Does a sum of classical squares stay positive?

(a) On the line, with [x, p] = i, let H be the Weyl-ordered operator with the symbol h = (x² + p²)² + 2(x² − 1)². Prove or refute the claim H ≥ 0, and enclose E₀, the infimum of ⟨H⟩.
(b) As in (a), with h = (x² + p² − 1)² + 2(x² − 1)².
(c) As in (a), with h = (x² + p² − 2)² + 2(x² − 1)².

Bounds are rounded outwards (lower ones down, upper ones up). Gaps and percentages come from the rounded numbers as printed.

(a) Expanded, h = 3x⁴ + 2x²p² + p⁴ − 4x² + 2. Weyl ordering turns x²p² into px²p − 1/2. So H = p⁴ + 2px²p + 3x⁴ − 4x² + 1.

H is real, so take ψ real. Products are reduced by parts: ∫fψψ′ = −½∫f′ψ², ∫fψ′ψ″ = −½∫f′ψ′² and ∫fψψ″ = ∫(½f″ψ² − fψ′²).

The squares
  ‖ψ″ − x²ψ + (9/8)ψ‖² = ⟨p⁴ + 2px²p − (9/4)p² + x⁴ − (9/4)x² − 47/64⟩
  2‖x²ψ − (11/16)ψ‖² = ⟨2x⁴ − (11/4)x² + 121/128⟩
  (9/4)‖ψ′ + (2/3)xψ‖² = ⟨(9/4)p² + x² − 3/2⟩
add up to ⟨H − 293/128⟩, so E₀ ≥ 293/128 > 2.289.

The state e^(−7x²/12) has ⟨p⁴⟩ = 49/48, ⟨px²p⟩ = 3/4, ⟨x⁴⟩ = 27/49 and ⟨x²⟩ = 3/7, so E₀ ≤ 49/48 + 3/2 + 81/49 − 12/7 + 1 = 8137/2352 < 3.460.

The state (1 + x²/4)e^(−3x²/4) has ⟨p⁴⟩ = 273/304, ⟨px²p⟩ = 179/228, ⟨x⁴⟩ = 299/513 and ⟨x²⟩ = 77/171, so E₀ ≤ 273/304 + 179/114 + 299/171 − 308/171 + 1 = 3115/912 < 3.416.

So 2.289 ≤ E₀ ≤ 3.416, a gap of 33% of |E₀|. Numerically (uncertified) E₀ ≈ 3.4108. On the same scale the lower bound misses it by 33%, and the upper bounds 3.460 and 3.416 by 1.4% and 0.15%. The claim holds here. It can fail: the symbol x²p² gives px²p − 1/2, whose infimum is −1/4.

(b) Expanded, h = 3x⁴ + 2x²p² + p⁴ − 6x² − 2p² + 3. So H = p⁴ + 2px²p − 2p² + 3x⁴ − 6x² + 2.

The squares
  ‖ψ″ − x²ψ + (19/16)ψ‖² = ⟨p⁴ + 2px²p − (19/8)p² + x⁴ − (19/8)x² − 151/256⟩
  2‖x²ψ − (15/16)ψ‖² = ⟨2x⁴ − (15/4)x² + 225/128⟩
  (3/8)‖ψ′ + (1/2)xψ‖² = ⟨(3/8)p² + (3/32)x² − 3/16⟩
  (1/32)‖xψ‖² = ⟨(1/32)x²⟩
add up to ⟨H − 261/256⟩, so E₀ ≥ 261/256 > 1.019.

The state e^(−3x²/5) has ⟨p⁴⟩ = 27/25, ⟨px²p⟩ = 3/4, ⟨p²⟩ = 3/5, ⟨x⁴⟩ = 25/48 and ⟨x²⟩ = 5/12, so E₀ ≤ 27/25 + 3/2 − 6/5 + 25/16 − 5/2 + 2 = 977/400 < 2.443.

The state (1 + x²/3)e^(−5x²/6) has ⟨p⁴⟩ = 1475/1476, ⟨px²p⟩ = 131/164, ⟨p²⟩ = 145/246, ⟨x⁴⟩ = 423/820 and ⟨x²⟩ = 35/82, so E₀ ≤ 1475/1476 + 131/82 − 145/123 + 1269/820 − 105/41 + 2 = 8873/3690 < 2.405.

So 1.019 ≤ E₀ ≤ 2.405, a gap of 58% of |E₀|. Numerically (uncertified) E₀ ≈ 2.3934. On the same scale the lower bound misses it by 57%, and the upper bounds 2.443 and 2.405 by 2.1% and 0.48%. The claim holds here.

(c) Expanded, h = 3x⁴ + 2x²p² + p⁴ − 8x² − 4p² + 6. So H = p⁴ + 2px²p − 4p² + 3x⁴ − 8x² + 5.

The squares
  ‖ψ″ − x²ψ + 2ψ‖² = ⟨p⁴ + 2px²p − 4p² + x⁴ − 4x² + 2⟩
  2‖x²ψ − ψ‖² = ⟨2x⁴ − 4x² + 2⟩
add up to ⟨H − 1⟩, so E₀ ≥ 1.

Mixing xψ′ into the squares does better:
  ‖ψ″ + (173/100)x²ψ + (233/100)xψ′ + (26/25)ψ‖² = ⟨p⁴ + (19689/10000)px²p − (441/100)p² + (29929/10000)x⁴ − (84943/10000)x² + 1324/625⟩
  (71/10000)‖x²ψ + (91/71)xψ′ − (92/71)ψ‖² = ⟨(8281/710000)px²p + (71/10000)x⁴ − (457/10000)x² + 4209/177500⟩
  (69/3550)‖xψ′ + (61/138)ψ‖² = ⟨(69/3550)px²p − 4697/979800⟩
  (41/100)‖ψ′ + (47/41)xψ‖² = ⟨(41/100)p² + (2209/4100)x² − 47/100⟩
  (1/820)‖xψ‖² = ⟨(1/820)x²⟩
These add up to ⟨H − 45991/13800⟩, so E₀ ≥ 45991/13800 > 3.3326.

The state e^(−2x²/3) has ⟨p⁴⟩ = 4/3, ⟨px²p⟩ = 3/4, ⟨p²⟩ = 2/3, ⟨x⁴⟩ = 27/64 and ⟨x²⟩ = 3/8, so E₀ ≤ 4/3 + 3/2 − 8/3 + 81/64 − 3 + 5 = 659/192 < 3.4323.

The state (1 + x²/3)e^(−5x²/6) has ⟨p⁴⟩ = 1475/1476, ⟨px²p⟩ = 131/164, ⟨p²⟩ = 145/246, ⟨x⁴⟩ = 423/820 and ⟨x²⟩ = 35/82, so E₀ ≤ 1475/1476 + 131/82 − 290/123 + 1269/820 − 140/41 + 5 = 12443/3690 < 3.3721.

So 3.3326 ≤ E₀ ≤ 3.3721, a gap of 1.2% of |E₀|. Numerically (uncertified) E₀ ≈ 3.36452. On the same scale the lower bounds 1.0000 and 3.3326 miss it by 70% and 0.95%, and the upper bounds 3.4323 and 3.3721 by 2.0% and 0.23%. The claim holds here.